Sturm sequences for two spins 3 in opposite fields

Two spins 3 with total Sᶻ = 0 have H = JS₁ᶻS₂ᶻ + b(S₁ᶻ − S₂ᶻ) + g(S₁⁺S₂⁻ + h.c.). Enclose the two lowest levels E₀ and E₁ for
  (a) J = 1, b = −1, g = 3
  (b) J = −1, b = −1, g = 2
  (c) J = −2, b = 1, g = 3
  (d) J = 1, b = 4, g = 3

Bounds are rounded outwards (lower ones down, upper ones up). Percentages come from the rounded numbers as printed, and are rounded up.

(a) In the states with S₁ᶻ = k − 3, for k = 0 to 6, H is tridiagonal, and the squared element from k to k + 1 is cₖ = g²(k + 1)²(6 − k)². The diagonal is d = (−3, 0, 1, 0, −3, −8, −15), and c = (324, 900, 1296, 1296, 900, 324). With √c ≤ (18, 30, 36, 36, 30, 18), Gershgorin gives E₀ ≥ −72. Gaussian elimination writes H − E as a sum of squares, weighted by the pivots q₀ = d₀ − E and qₖ₊₁ = dₖ₊₁ − E − cₖ/qₖ. By Sylvester's law of inertia, as many are negative as there are levels below E. They are exact fractions, shown rounded:
E | pivots (rounded) | levels below E
−61.4 | 58.40, 55.85, 46.29, 33.40, 19.60, 7.48, 3.06 | 0
−61.3 | 58.30, 55.74, 46.15, 33.22, 19.29, 6.64, −2.51 | 1
−39.2 | 36.20, 30.25, 10.45, −84.85, 51.47, 13.72, 0.58 | 1
−39.1 | 36.10, 30.12, 10.22, −87.66, 50.89, 13.41, −0.06 | 2
So −61.4 < E₀ < −61.3 and −39.2 < E₁ < −39.1. E₁ − E₀ is 22.2 to within 0.5%.

(b) The diagonal is d = (15, 8, 3, 0, −1, 0, 3), and c = (144, 400, 576, 576, 400, 144). With √c ≤ (12, 20, 24, 24, 20, 12), Gershgorin gives E₀ ≥ −48.
E | pivots (rounded) | levels below E
−39 | 54.00, 44.33, 32.98, 21.53, 11.25, 3.45, 0.23 | 0
−38.9 | 53.90, 44.23, 32.86, 21.37, 10.95, 2.35, −19.28 | 1
−20.4 | 35.40, 24.33, 6.96, −62.35, 28.64, 6.43, 1.01 | 1
−20.3 | 35.30, 24.22, 6.79, −64.59, 28.22, 6.12, −0.21 | 2
So −39 < E₀ < −38.9 and −20.4 < E₁ < −20.3. E₁ − E₀ is 18.6 to within 0.6%.

(c) The diagonal is d = (12, 4, 0, 0, 4, 12, 24), and c = (324, 900, 1296, 1296, 900, 324). With √c ≤ (18, 30, 36, 36, 30, 18), Gershgorin gives E₀ ≥ −72.
E | pivots (rounded) | levels below E
−58 | 70.00, 57.37, 42.31, 27.37, 14.65, 8.57, 44.19 | 0
−57 | 69.00, 56.30, 41.02, 25.40, 9.98, −21.17, 96.30 | 1
−29 | 41.00, 25.10, −6.86, 217.92, 27.05, 7.73, 11.10 | 1
−28 | 40.00, 23.90, −9.66, 162.20, 24.01, 2.52, −76.79 | 2
So −58 < E₀ < −57 and −29 < E₁ < −28. E₁ − E₀ is 29 to within 3.5%.

(d) The diagonal is d = (−33, −20, −9, 0, 7, 12, 15), and c = (324, 900, 1296, 1296, 900, 324). With √c ≤ (18, 30, 36, 36, 30, 18), Gershgorin gives E₀ ≥ −75.
E | pivots (rounded) | levels below E
−65 | 32.00, 34.88, 30.19, 22.08, 13.30, 9.31, 45.20 | 0
−64.9 | 31.90, 34.74, 30.00, 21.69, 12.16, 2.88, −32.47 | 1
−44.3 | 11.30, −4.37, 241.13, 38.93, 18.01, 6.32, 7.99 | 1
−44.2 | 11.20, −4.73, 225.53, 38.45, 17.50, 4.76, −8.83 | 2
So −65 < E₀ < −64.9 and −44.3 < E₁ < −44.2. E₁ − E₀ is 20.7 to within 0.5%.